Sum-rule bounds on the Van Vleck susceptibility of Cl₂BH

Cl₂BH is planar (yz), with B–H in that order along the twofold axis z. It has B–Cl = 1.75 Å, B–H = 1.20 Å and ∠ClBH = 120°. Ĥ is the Coulomb Hamiltonian of 8 electrons (32 more are frozen) in 8 orbitals: 2b₁² 2a₂² 9a₁² 7b₂² of Hartree–Fock (RHF) in aug-cc-pVDZ, and the 4 virtual combinations spanning their coupled response to a magnetic field along z. Its rounded integrals define a finite-basis problem, not the continuum one. Energies are in Eh, with totals counted from E(RHF) = −944.358 Eh. The Fock levels are 2b₁ −0.524 (86% on Cl), 2a₂ −0.475 (100% on Cl), 9a₁ −0.466 (79% on Cl), 7b₂ −0.465 (100% on Cl), v₁ 0.352, v₂ 0.359, v₃ 0.460 and v₄ 0.487. Percentages are uncertified weights of orbitals on sets of like atoms and, below, of vectors in excitations i → a of the RHF determinant (only the largest are listed).

ψ is the lowest of 468 ¹A₁ states (in C₂v). An excited state n, at ω above it, has strength s = |⟨n|L_z|ψ⟩|², with the electrons' angular momentum taken about the centre of nuclear charge. Bound ξ_zz = ½Σs/ω in atomic units, from the sums m_k = Σsωᵏ, which are expectation values in ψ, and a sharp floor under ω. Bounds are rounded outwards. Widths are taken from the printed bounds; other table entries, intermediate steps and diagnostics use unrounded values.

L_z takes ψ into 432 excited ¹A₂ states, as 34% 2a₂ → v₂, 27% 2b₁ → v₃ and 22% 7b₂ → v₁. The lowest (62% 7b₂ → v₁) has ω ≥ Δ = 0.547. Both ψ and Δ come from an untimed diagonalization, and are then verified. The sums are m₀ = 26.7355, m₁ = 18.0913, m₂ = 12.3974 and m₃ = 8.61959. Putting every ω at Δ gives Unsöld's ξ_zz ≤ ½m₀/Δ = 13.368/0.547 ≈ 24.5. The mean is a₁ = m₁/m₀ = 0.67668, so by convexity ξ_zz ≥ 13.368/0.67668 ≈ 19.75. With the variance b₁² = m₂/m₀ − a₁² ≈ 0.00581, the worst case is a 2×2 matrix with elements a₁, b₁ and a* that has one level at Δ. That needs a* = 0.547 + 0.00581/(0.67668 − 0.547) ≈ 0.5918, so ξ_zz ≤ 13.368/(0.67668 − 0.00581/0.5918) ≈ 20.05. From m₃ the true element is a₂ ≈ 0.8070, and 13.368/(0.67668 − 0.00581/0.8070) ≈ 19.967 is a lower bound again. In general the sums through m_2k fix k Lanczos steps, and ξ_zz = ½m₀/(a₁ − b₁²/(a₂ − b₂²/…)). As the derivatives of 1/ω alternate in sign, this is too low when cut off after a_k (Gauss), and too high when closed by the a* that puts a pole at Δ (Radau):
k | a_k | b_k | a* | ξ_zz ≥ | ≤ | width/middle
1 | 0.6767 | 0.07624 | 0.5918 | 19.75 | 20.05 | 1.5%
2 | 0.8070 | 0.2835 | 0.9204 | 19.967 | 19.994 | 0.14%
3 | 1.772 | 0.3406 | 0.6833 | 19.9803 | 19.9818 | 0.0075%

The 3 steps take 0.7 ms. At k = 2, Gauss puts the rounded strengths 22.05 at 0.642 and 4.68 at 0.842, and Radau 4.81 at 0.547, 21.65 at 0.699 and 0.27 at 1.158. The uncertified spectrum's main lines are 16.5 at 0.621 (59% 2a₂ → v₂), 3.57 at 0.730 (84% 9a₁ → v₄) and 6.61 at 0.785 (83% 2b₁ → v₃). Radau's pole at Δ gives 22% of its bound, but the real level only 0.037% of ξ_zz. The upper side has 48% of the unrounded slack.

For comparison, coupled Hartree–Fock with all electrons and all of aug-cc-pVDZ gives ξ_zz = 32.1 (uncertified).

Changing B–Cl from 1.75 Å, with new orbitals:
B–Cl | Δ | m₀ | a₁ | b₁ | ξ_zz at k = 1 | at k = 3
2.00 Å | 0.565 | 36.17 | 0.6925 | 0.0605 | [26.11, 26.35] | [26.2900, 26.2912]
2.40 Å | 0.529 | 51.51 | 0.6744 | 0.0827 | [38.19, 38.88] | [38.7186, 38.7208]

So ξ_zz rises at each step from 1.75 Å to 2.40 Å.